Ranking seven arrangements of LiH₄⁵⁺ at R = 1.5 bohr

Two electrons (three for doublets and quartets) move in the continuum around fixed charges Z = 3, 1, 1, 1 and 1. In atomic units Ĥ is the sum of h = −∇²/2 − ΣZ/r for each electron and the Coulomb energies among the electrons and among the centres. With R = 1.5, the shapes are:
(a) H(1), H(2), Li, H(3) and H(4) lie on a line in that order, with spacing R (D∞h)
(b) H(1), Li, H(2), H(3) and H(4) lie on a line in that order, with spacing R (C∞v)
(c) Li, H(1), H(2), H(3) and H(4) lie on a line in that order, with spacing R (C∞v)
(d) H(1) and H(2) are the poles of a trigonal bipyramid with every edge R, and Li, H(3) and H(4) go round its equator (C2v, with H(1) at (0, 1.22, −0.25))
(e) Li and H(1) are the poles of a trigonal bipyramid with every edge R, and H(2), H(3) and H(4) go round its equator (C3v)
(f) Li, H(2), H(3) and H(4) go round a square, at a distance R from H(1) at its centre (C2v, in the yz plane)
(g) H(1), H(2), H(3) and H(4) go round a square, at a distance R from Li at its centre (D4h, in the xy plane, with H(1) at (1.50, 0, 0))
How are their lowest singlets, triplets, doublets and quartets ordered?

Bounds are rounded outwards (lower ones down, upper ones up). Widths come from the printed bounds.

Each shape's own Coulomb energy, and certified bounds on its lowest one-electron levels, are:

shape | centres' energy | lower bounds on the levels of h
(a) | 2·1/1.5 + 2·3/1.5 + 1/3 + 2·3/3 + 2·1/4.5 + 1/6 ≈ 8.278 | 1σg −6.506, 1σu −3.512, 2σg −3.229
(b) | 2·1/1.5 + 2·3/1.5 + 2·1/3 + 3/3 + 1/4.5 + 3/4.5 + 1/6 ≈ 8.056 | 1σ −6.396, 2σ −3.506, 3σ −2.971
(c) | 3·1/1.5 + 3/1.5 + 2·1/3 + 3/3 + 1/4.5 + 3/4.5 + 3/6 ≈ 7.056 | 1σ −5.906, 2σ −3.383, 3σ −2.848
(d) | 5·1/1.5 + 4·3/1.5 + 1/2.449 ≈ 11.742 | 1a₁ −7.219, 2a₁ −4.540, 1b₂ −3.955
(e) | 6·1/1.5 + 3·3/1.5 + 3/2.449 ≈ 11.225 | 1a₁ −6.961, 2a₁ −4.601, 1e −3.647
(f) | 3·1/1.5 + 3/1.5 + 2·1/2.121 + 2·3/2.121 + 1/3 + 3/3 ≈ 9.105 | 1a₁ −6.472, 2a₁ −4.104, 1b₂ −3.335
(g) | 4·3/1.5 + 4·1/2.1213 + 2·1/3 ≈ 10.552 | 1a₁g −7.171, 1eu −3.784, 2a₁g −3.527

The electrons' repulsion is positive, so filling those levels gives a lower bound, called bare. Bazley's bound restores part of the repulsion, by the Cauchy–Schwarz inequality 1/r₁₂ ≥ (Q r₁₂ Q)⁻¹ on a set Q of orbital pairs. Correlated Gaussians give the upper bound. If that lies below Bazley's bound ρ on the next level of the same symmetry (or a later one, if several are treated together), their residual, weighted by the inverse kinetic energy, gives a third lower bound (Temple and Lehmann). The lowest singlet has no node and so is totally symmetric, while for other spins the lower bounds are taken over every symmetry and Gaussians are tried in the likeliest. The leading configurations' weights are uncertified. Energies below include the centres' own, unrounded. Each enclosure's width is divided by the difference between the table's highest and lowest upper bounds, and braces group overlapping enclosures.

singlet | lowest found | bare | Bazley | best enclosure | width
(a) | ¹Σg⁺ (1σg)² 96% | −4.735 | −3.166 | [−3.0169492, −3.0169334] | 0.00078%
(b) | ¹Σ⁺ (1σ)² 96% | −4.737 | −3.163 | [−3.0186904, −3.0186774] | 0.00064%
(c) | ¹Σ⁺ (1σ)² 96% | −4.757 | −3.209 | [−3.05247916, −3.05247070] | 0.00042%
(d) | ¹A₁ (1a₁)² 95% | −2.697 | −1.168 | [−1.027281, −1.027136] | 0.0072%
(e) | ¹A₁ (1a₁)² 94% | −2.698 | −1.172 | [−1.050209, −1.050066] | 0.0071%
(f) | ¹A₁ (1a₁)² 95% | −3.840 | −2.305 | [−2.157807, −2.157632] | 0.0086%
(g) | ¹A₁g (1a₁g)² 97% | −3.790 | −2.196 | [−2.06639455, −2.06638514] | 0.00046%

So (c) < (b) < (a) < (f) < (g) < (e) < (d), with (c) the lowest of these by at least 0.03378030. Of 21 comparisons with the upper bounds, the bare bounds settle 6, Bazley's 16 and the best 21. Without the centres' energy the order is (d) < (g) < (e) < (a) < (f) < (b) < (c).

triplet | lowest found | bare | Bazley | best enclosure | width
(a) | ³Σu⁺ 1σg 1σu 97% | −1.741 | −1.086 | [−1.0678925, −1.0678428] | 0.0020%
(b) | ³Σ⁺ 1σ 2σ 93% | −1.847 | −1.258 | [−1.249820, −1.249271] | 0.022%
(c) | ³Σ⁺ 1σ 2σ 88% | −2.234 | −1.742 | [−1.731687, −1.731161] | 0.021%
(d) | ³A₁ 1a₁ 2a₁ 99% | −0.018 | 0.698 | [0.716296, 0.716902] | 0.025%
(e) | ³A₁ 1a₁ 2a₁ 98% | −0.338 | 0.327 | [0.336436, 0.336786] | 0.014%
(f) | ³A₁ 1a₁ 2a₁ 98% | −1.472 | −0.870 | [−0.855637, −0.855514] | 0.0050%
(g) | ³Eu 1a₁g 1eu 98% | −0.403 | 0.338 | [0.350867, 0.351070] | 0.0083%

So (c) < (b) < (a) < (f) < (e) < (g) < (d), with (c) the lowest of these by at least 0.481341. Of 21 comparisons with the upper bounds, the bare bounds settle 13, Bazley's 21 and the best 21. Without the centres' energy the order is (d) < (e) < (g) < (f) < (a) < (b) < (c).

doublet | lowest found | bare | Bazley | best enclosure | width
(a) | ²Σu⁺ | −8.247 | −5.424 | [−5.2977, −5.2575] | 2.7%
(b) | ²Σ⁺ | −8.243 | −5.580 | [−5.4650, −5.4275] | 2.5%
(c) | ²Σ⁺ | −8.140 | −5.710 | [−5.5909, −5.5433] | 3.2%
(d) | ²A₁ | −7.237 | −4.230 | [−4.0808, −4.0405] | 2.7%
(e) | ²A₁ | −7.299 | −4.407 | [−4.356, −4.251] | 7.0%
(g) | ²Eu | −7.574 | −4.531 | [−4.4023, −4.3851] | 1.1%

No doublet was sought for (f). For the others (c) < (b) < (a) < (g) < (e) < (d), with (c) the lowest of these by at least 0.0783. Of 15 comparisons with the upper bounds, the bare bounds settle 0, Bazley's 13 and the best 15. Without the centres' energy the order is (d) < (e) < (g) < (a) < (b) < (c).

quartet | lowest found | bare | Bazley | best enclosure | width
(a) | ⁴Σu⁺ | −4.970 | −3.416 | [−3.416, −3.3870] | 1.5%
(b) | ⁴Σ⁺ | −4.818 | −3.277 | [−3.277, −3.258] | 1.0%
(c) | ⁴Σ⁺ | −5.082 | −3.844 | [−3.844, −3.8200] | 1.3%
(d) | ⁴B₂ | −3.973 | −1.982 | [−1.982, −1.9330] | 2.6%
(e) | ⁴E | −3.985 | −2.062 | [−2.062, −2.032] | 1.6%
(g) | ⁴A₂g | −4.187 | −2.175 | [−2.1659, −2.1481] | 0.94%

No quartet was sought for (f). For the others (c) < (a) < (b) < (g) < (e) < (d), with (c) the lowest of these by at least 0.4040. Of 15 comparisons with the upper bounds, the bare bounds settle 0, Bazley's 15 and the best 15. Without the centres' energy the order is (d) < (e) < (g) < (a) < (b) < (c).